A sum of squares for a cluster–Ising model on an infinite chain with bonds up to third neighbours

Each site has a spin ½ with Pauli matrices X, Y, Z, and a string is a product of these. H is the sum of h over all shifts of the site numbers. Enclose the ground-state energy per site, e₀, for
  (a) h = −Z₁Z₂Z₃X₄Z₅Z₆Z₇ + Z₁Z₂ + Z₁Z₃ + 2Z₁Z₄
  (b) h = −3Z₁Z₂Z₃X₄Z₅Z₆Z₇ − X₁X₂ − 4X₁X₃ − X₁X₄

Bounds are rounded outwards (lower ones down, upper ones up). Unless stated otherwise, percentages come from the rounded numbers as printed.

(a) Giving each term its own lowest eigenvalue, e₀ ≥ −5. The aim is to write the energy as a constant plus squares A†A, whose means cannot be negative. H is unchanged by shifts. Average the ground state over them, and write ≃ between operators that then have equal means. In A†A, two strings with real coefficients leave a cross term only if they commute, and a relative factor i reverses that. Take
  A₁ = 2Z₁Z₃ + 10Z₃Z₄ − Z₆Z₇ − Z₁Z₆ + 5Z₃Z₇ − 6iZ₁Z₂Y₄Z₅Z₆Z₇
    A₁†A₁ = 167 + 40Z₁Z₄ − 14Z₁Z₃Z₆Z₇ − 14Z₃Z₆ + 22Z₁Z₇ − 20Z₃Z₄Z₆Z₇ − 20Z₁Z₃Z₄Z₆ + 100Z₄Z₇ − 120Z₁Z₂Z₃X₄Z₅Z₆Z₇ ≃ 167 + 126Z₁Z₄ − 14Z₁Z₃Z₆Z₇ + 22Z₁Z₇ − 20Z₁Z₂Z₄Z₅ − 20Z₁Z₃Z₄Z₆ − 120Z₁Z₂Z₃X₄Z₅Z₆Z₇
  A₂ = 10 + 4Z₁Z₃ + 4Z₁Z₄ + 4Z₃Z₄ + Z₃Z₆ + 5Z₄Z₆ + 3Z₄Z₇ + 4Z₆Z₇ − Z₁Z₆ − 3Z₁Z₇
    A₂² = 209 + 110Z₁Z₃ + 84Z₁Z₄ + 122Z₃Z₄ + 52Z₃Z₆ + 124Z₄Z₆ + 76Z₄Z₇ + 116Z₆Z₇ + 4Z₁Z₆ − 44Z₁Z₇ + 40Z₁Z₃Z₄Z₆ + 26Z₁Z₃Z₆Z₇ + 8Z₃Z₇ − 4Z₁Z₄Z₆Z₇ + 38Z₃Z₄Z₆Z₇ ≃ 209 + 234Z₁Z₃ + 212Z₁Z₄ + 238Z₁Z₂ + 4Z₁Z₆ − 44Z₁Z₇ + 40Z₁Z₃Z₄Z₆ + 26Z₁Z₃Z₆Z₇ + 8Z₁Z₅ − 4Z₁Z₄Z₆Z₇ + 38Z₁Z₂Z₄Z₅
Let W = 2A₁†A₁ + A₂², and compare it with the energy term by term:
operator | coefficient in W | in 240h
Z₁Z₂Z₃X₄Z₅Z₆Z₇ | 2·(−120) = −240 | −240
Z₁Z₂ | 238 | 240
Z₁Z₃ | 234 | 240
Z₁Z₄ | 2·126 + 212 = 464 | 480
Z₁Z₃Z₆Z₇ | 2·(−14) + 26 = −2 | 0
Z₁Z₇ | 2·22 − 44 = 0 | 0
Z₁Z₂Z₄Z₅ | 2·(−20) + 38 = −2 | 0
Z₁Z₃Z₄Z₆ | 2·(−20) + 40 = 0 | 0
Z₁Z₆ | 4 | 0
Z₁Z₅ | 8 | 0
Z₁Z₄Z₆Z₇ | −4 | 0
1 | 2·167 + 209 = 543 | 0
So 240h ≃ W − 543 + 2Z₁Z₂ + 6Z₁Z₃ + 16Z₁Z₄ + 2Z₁Z₃Z₆Z₇ + 2Z₁Z₂Z₄Z₅ − 4Z₁Z₆ − 8Z₁Z₅ + 4Z₁Z₄Z₆Z₇. As ⟨W⟩ ≥ 0 and no string's mean exceeds 1 in size, e₀ ≥ (−543 − 2 − 6 − 16 − 2 − 2 − 4 − 8 − 4)/240 = −587/240 ≥ −2.4459.

For an upper bound, start from the uniform mixture with Z₁Z₄ = Z₂Z₅ = −1, repeated every two sites. With c = cos θ and s = sin θ, U = exp(iθG/2) has U†PU = cP + i·sPG if P anticommutes with G. Apply U, with all its repeats, in turn for
  G = Z₁Z₂Z₃Y₄Z₅Z₆, c₁ = 24/25, s₁ = 7/25
  G = Z₂Z₃Z₄Y₅Z₆Z₇, c₂ = 40/41, s₂ = 9/41
Only products of the fixed strings have nonzero means in the starting state, so ⟨Z₁Z₂Z₃X₄Z₅Z₆Z₇⟩ = s₁c₂ = 56/205, ⟨Z₁Z₂⟩ = ⟨Z₁Z₃⟩ = ⟨Z₂Z₃⟩ = ⟨Z₂Z₄⟩ = 0, ⟨Z₁Z₄⟩ = ⟨Z₂Z₅⟩ = −c₁c₂ = −192/205, ⟨Z₂Z₃Z₄X₅Z₆Z₇Z₈⟩ = c₁s₂ = 216/1025. The terms of h and of its shift by 1 give e₀ ≤ [−56/205 + 2·(−192/205) − 216/1025 + 2·(−192/205)]/2 = −2168/1025 ≤ −2.1151.

Hence −2.4459 ≤ e₀ ≤ −2.1151, a gap of 16% of the trial energy's depth below the spectrum's mean (at 0). A ring of 12 sites gives −2.137 (uncertified). Of the unrounded lower bound's slack in that ring, in shares rounded to add up, the squares in turn hold 37%, 24%, and the leftover terms 39%.

(b) Term by term, e₀ ≥ −9. Average as before. Take
  A₁ = 8 − 3Z₁Z₂Z₃X₄Z₅Z₆Z₇ − X₁X₄ − 4X₂X₄ − 3X₃X₄
    A₁² = 99 − 48Z₁Z₂Z₃X₄Z₅Z₆Z₇ − 16X₁X₄ − 64X₂X₄ − 48X₃X₄ + 8X₁X₂ + 6X₁X₃ + 24X₂X₃ ≃ 99 − 48Z₁Z₂Z₃X₄Z₅Z₆Z₇ − 16X₁X₄ − 58X₁X₃ − 16X₁X₂
Let W = A₁²:
operator | in W | in 16h
Z₁Z₂Z₃X₄Z₅Z₆Z₇ | −48 | −48
X₁X₂ | −16 | −16
X₁X₃ | −58 | −64
X₁X₄ | −16 | −16
1 | 99 | 0
So 16h ≃ W − 99 − 6X₁X₃. Thus e₀ ≥ (−99 − 6)/16 = −105/16 = −6.5625.

For an upper bound, take these blocks side by side (unnormalized, with Z = 1 on ↑), repeated every two sites:
  |↑⟩ + |↓⟩ on site 1, with ⟨X₁⟩ = 1, ⟨Z₁⟩ = 0
  |↑⟩ + |↓⟩ on site 2, with ⟨X₂⟩ = 1, ⟨Z₂⟩ = 0
A term's mean is the product of its parts' means in the blocks. The terms of h and of its shift by 1 give e₀ ≤ [−1 − 4 − 1 − 1 − 4 − 1]/2 = −6.

Hence −6.5625 ≤ e₀ ≤ −6, a gap of 9.4% of the trial energy's depth below the spectrum's mean (at 0). A ring of 12 sites gives −6.142.